Two-photon Rabi model: which of two sectors lies lower

A doublet (σz = ±1, σ₊ = σ₋† = |↑⟩⟨↓|) couples to an untruncated oscillator a. In units of a's quantum,
H = a†a + 0.25σz + 0.1(a² + a†²)(σ₊ + σ₋).
E₁ is the lowest energy among the states that H connects to |0,↓⟩ (no quanta), and E₂ the same for |1,↓⟩. Enclose E₂ − E₁.

Bounds are rounded outwards (lower ones down, upper ones up), and pivots are rounded down. Gaps come from the printed numbers.

First sector. a²σ₊ annihilates |0,↓⟩, and a†²σ₊ and a†²σ₋ alternately generate |0,↓⟩, |2,↑⟩, |4,↓⟩, |6,↑⟩, |8,↓⟩, …. In this chain d(n) = ⟨n|H|n⟩ and β(n) = ⟨n−1|H|n⟩², counting sites from 0.
|4j,↓⟩: d(2j) = 4j − 0.25, β(2j) = 0.01(4j)(4j−1).
|4j+2,↑⟩: d(2j+1) = (4j+2) + 0.25 = 4j + 2.25, β(2j+1) = 0.01(4j+2)(4j+1).
Thus d = −0.25, 2.25, 3.75, 6.25, 7.75, 10.25, 11.75, 14.25, … and β = 0, 0.02, 0.12, 0.3, 0.56, 0.9, 1.32, 1.82, ….

Second sector. a²σ₊ annihilates |1,↓⟩, and a†²σ₊ and a†²σ₋ alternately generate |1,↓⟩, |3,↑⟩, |5,↓⟩, |7,↑⟩, |9,↓⟩, ….
|4j+1,↓⟩: d(2j) = (4j+1) − 0.25 = 4j + 0.75, β(2j) = 0.01(4j+1)(4j).
|4j+3,↑⟩: d(2j+1) = (4j+3) + 0.25 = 4j + 3.25, β(2j+1) = 0.01(4j+3)(4j+2).
Thus d = 0.75, 3.25, 4.75, 7.25, 8.75, 11.25, 12.75, 15.25, … and β = 0, 0.06, 0.2, 0.42, 0.72, 1.1, 1.56, 2.1, ….

In the first sector, ψ = (20, −1) has Σψ² = 401 and Σdψ² = −100 + 2.25 = −97.75, and the links subtract 2(20√0.02) ≥ 5.65, so ⟨H⟩ ≤ (−97.75 − 5.65)/401 ≤ −0.257. For any weight q > 0, a link can lower the energy by at most qψ(n)² + (β/q)ψ(n−1)², by a completed square. So H ≥ diag R, with R(n) = d(n) − q(n) − β(n+1)/q(n+1) and q(0) = 0. In the second sector, q(2j) = 0.625(4j+1) and q(2j+1) = 0.625(4j+3) give, for n ≥ 1,
R(2j) = 4j + 0.75 − 0.625(4j+1) − 0.016(4j+2) = 1.436j + 0.093,
R(2j+1) = 4j + 3.25 − 0.625(4j+3) − 0.016(4j+4) = 1.436j + 1.311.
Beyond site 3, R(n) ≥ R(4) = 2.965 ≥ x = 0.724, so there the pivots of H − x, eliminated inwards by p(n) = d(n) − x − β(n+1)/p(n+1), are at least q(n). From q(4) = 5.625, rounding down:
p(3): 6.526 − 0.72/5.625 → 6.398
p(2): 4.026 − 0.42/6.398 → 3.96
p(1): 2.526 − 0.2/3.96 → 2.475
p(0): 0.026 − 0.06/2.475 → 0.001
All are positive, so E₂ ≥ 0.724 > −0.257 ≥ E₁.

Conversely, for E₂, ψ = (10, −1) has Σψ² = 101 and Σdψ² = 75 + 3.25 = 78.25, and the links subtract 2(10√0.06) ≥ 4.89, so ⟨H⟩ ≤ (78.25 − 4.89)/101 ≤ 0.727. For E₁, q(2j) = 0.8(4j) and q(2j+1) = 0.8(4j+2) give
R(2j) = 4j − 0.25 − 0.8(4j) − 0.0125(4j+1) = 0.75j − 0.2625,
R(2j+1) = 4j + 2.25 − 0.8(4j+2) − 0.0125(4j+3) = 0.75j + 0.6125.
Beyond site 3, R(n) ≥ R(4) = 1.2375 ≥ x = −0.26, and from q(4) = 6.4:
p(3): 6.51 − 0.56/6.4 → 6.422
p(2): 4.01 − 0.3/6.422 → 3.963
p(1): 2.51 − 0.12/3.963 → 2.479
p(0): 0.01 − 0.02/2.479 → 0.001
Hence 0.981 ≤ E₂ − E₁ ≤ 0.727 + 0.26 = 0.987.

With more digits, and the two gaps' sum relative to the splitting of about 0.984:
last site kept | E₁ | E₂ | both gaps/splitting | decided | time
1 | [−0.25810, −0.25797] | [0.72561, 0.72623] | 7.6e-4 | yes | 7 ms
2 | [−0.2580722, −0.2580705] | [0.725741, 0.725754] | 1.5e-5 | yes | 10 ms
3 | [−0.258071745, −0.258071729] | [0.72574514, 0.72574531] | 1.9e-7 | yes | 7 ms
So 0.98381686 ≤ E₂ − E₁ ≤ 0.98381706 from the last row, against 1 without the coupling. The last row's upper states have ⟨a†a⟩ ≈ 0.00659 and ⟨σz⟩ ≈ −0.994, against ⟨a†a⟩ ≈ 1.02 and ⟨σz⟩ ≈ −0.981 (uncertified).

With the couplings scaled by λ:
λ | E₂ − E₁
0.25 | [0.998, 0.999]
0.5 | [0.995, 0.996]
0.75 | [0.990, 0.991]
1 | [0.983, 0.984]
1.25 | [0.974, 0.975]
1.5 | [0.963, 0.964]
2 | [0.932, 0.933]